Sturmian bounds for H₇⁶⁺ as a piece of the triangular lattice

Nuclei 1–7, each of charge 1, are fixed in the xy plane at (0,0), (1,1), (1,3), (2,2), (3,1), (3,3) and (4,4), with x in units of 0.6 and y in units of 0.6√3. An electron in ℝ³, at distances r₁, …, r₇ from them, has H = −½Δ − 1/r₁ − … − 1/r₇ in atomic units. We enclose its ground energy E.

Bounds are rounded outwards (lower ones down, upper ones up), and the ratios Mv/v up for E's lower bound and down for its upper one. Gaps and percentages of −E come from the printed bounds.

The point group C₂h makes the sites within {1,7}, {2,6} and {3,5} equivalent. The table gives the distances Rᵢⱼ, the potential of the other charges Zⱼ, and ⟨H⟩ (rounded up) in each nucleus's own 1s orbital. Distances, overlaps and matrices are shown rounded, but used unrounded.
site | to 1 | to 2 | to 3 | to 4 | to 5 | to 6 | to 7 | Σ Zⱼ/Rᵢⱼ | 1s energy
1 | 0 | 1.2 | 3.17 | 2.4 | 2.08 | 3.6 | 4.8 | 2.53 | −2.82
2 | 1.2 | 0 | 2.08 | 1.2 | 1.2 | 2.4 | 3.6 | 3.68 | −3.64
3 | 3.17 | 2.08 | 0 | 1.2 | 2.4 | 1.2 | 2.08 | 3.36 | −3.46
4 | 2.4 | 1.2 | 1.2 | 0 | 1.2 | 1.2 | 2.4 | 4.17 | −3.97
Site 4 gives E ≤ −3.97, and merging all 7 units of charge gives E ≥ −24.5.

In the inner product of −½Δ + k²/2, k/rᵢ = Σₙ Pᵢₙ/n, where Pᵢₙ projects on the n² Sturmians of shell n about site i (hydrogen orbitals, all with exponent k). So H ≥ −k²/2 exactly when K = Σ ZᵢPᵢₙ/n is at most k (Birman–Schwinger). Past shell N, replacing 1/n by 1/(N+1) raises K and gives a lower bound on E, while replacing it by 0 gives an upper bound. As Σₙ Pᵢₙ = 1, either leaves a finite matrix.

For N = 1, K ≤ 3.5 + ½Σ ZᵢPᵢ₁, and that sum's nonzero eigenvalues are those of Mᵢⱼ = S(Rᵢⱼ)Zⱼ, with the overlap S(R) = (1+kR)e^(−kR). For a positive v, the top one lies between the least and greatest (Mv)ᵢ/vᵢ (Collatz–Wielandt). At k = 4.1, S(1.2) = 0.043, S(2.08) = 0.0019, S(2.4) = 0.00058 and the rest are under 0.0005. Here are M, with its columns summed over equivalent sites, and a v:
M | 1,7 | 2,6 | 3,5 | 4 | v | Mv/v
1 | 1.000 | 0.043 | 0.002 | 0.001 | 1 | 1.046
2 | 0.043 | 1.001 | 0.045 | 0.043 | 1 | 1.133
3 | 0.002 | 0.045 | 1.001 | 0.043 | 1 | 1.091
4 | 0.001 | 0.086 | 0.086 | 1 | 1 | 1.174
So K ≤ 3.5 + 1.174/2 ≤ 4.1, and E ≥ −8.405.
For the upper bound, K ≥ Σ ZᵢPᵢ₁. At k = 1.95, S(1.2) = 0.322, S(2.08) = 0.088, S(2.4) = 0.053, S(3.17) = 0.015, S(3.6) = 0.0072 and S(4.8) = 0.00089. Here are M, with its columns summed over equivalent sites, and a v:
M | 1,7 | 2,6 | 3,5 | 4 | v | Mv/v
1 | 1.001 | 0.329 | 0.102 | 0.053 | 3 | 2.131
2 | 0.329 | 1.053 | 0.410 | 0.322 | 7 | 1.958
3 | 0.102 | 0.410 | 1.053 | 0.322 | 6 | 2.064
4 | 0.105 | 0.643 | 0.643 | 1 | 9 | 1.964
So K reaches 1.958 ≥ 1.95, and E ≤ −1.90125.

More shells, with k tuned, give these bounds in interval arithmetic. Only functions invariant under C₂h are needed, as the ground state is positive.
N | functions | tail 7/(N+1) | lower | upper | gap/(−E) | time
1 | 4 | 7/2 | −8.25 | −1.95 | 140% | 30 ms
2 | 14 | 7/3 | −5.40 | −2.95 | 54% | 20 ms
3 | 36 | 7/4 | −4.78 | −3.69 | 24% | 30 ms
4 | 70 | 7/5 | −4.60 | −4.10 | 11% | 40 ms
6 | 196 | 1 | −4.518 | −4.430 | 2.0% | 90 ms
8 | 420 | 7/9 | −4.507 | −4.481 | 0.58% | 0.2 s
12 | 1274 | 7/13 | −4.5013 | −4.4949 | 0.14% | 1.9 s
14 | 1960 | 7/15 | −4.5005 | −4.4963 | 0.093% | 4.0 s
From N = 8 to 14 the gap falls like N^−3.3. The upper bound passes site 4's −3.97 by N = 4. An uncertified Ritz calculation in 301 Gaussians gives −4.4989.

A cut only misprices the weight beyond it. Here, uncertified, are the N = 14 trial state's weights ⟨Pᵢₙ⟩ in percent, the Gaussians' ⟨1/rᵢ⟩ = −∂E/∂Zᵢ, and the same derivative of the N = 2 lower bound.
site | n=1 | 2 | 3 | 4 | 5 | 6 | n>6 | ⟨1/rᵢ⟩ | at N=2
1 | 0.8 | 4.5 | 14.5 | 25.4 | 25.4 | 15.7 | 13.7 | 0.443 | 0.892
2 | 16.6 | 28.5 | 30.1 | 15.9 | 5.6 | 1.5 | 1.8 | 0.871 | 1.25
3 | 13.1 | 29.6 | 33.0 | 16.2 | 5.2 | 1.3 | 1.6 | 0.832 | 1.19
4 | 48.2 | 36.2 | 12.9 | 1.3 | 0.8 | 0.1 | 0.5 | 1.34 | 1.70
So ⟨−½Δ⟩ ≈ −4.499 + 2×0.443 + 2×0.871 + 2×0.832 + 1.34 ≈ 1.1. Cutting only some sites from 8 shells to 2 drops the lower bound from −4.507 to −4.976 for {1,7} (10% of −E), −4.625 for {2,6} (2.6%), −4.622 for {3,5} (2.6%) and −4.515 for {4} (0.18%).

Taking one nucleus away, with the others fixed, releases its repulsion less the rise in E:
removed | N | new E | repulsion lost | net energy released
1 | 9 | [−4.090, −4.079] | [2.5322, 2.5323] | [2.110, 2.126]
2 | 9 | [−3.804, −3.788] | [3.6755, 3.6756] | [2.963, 2.984]
3 | 9 | [−3.803, −3.787] | [3.3605, 3.3606] | [2.647, 2.668]
4 | 12 | [−3.3844, −3.3778] | [4.1666, 4.1667] | [3.043, 3.055]
Losing nucleus 4 provably releases most among these.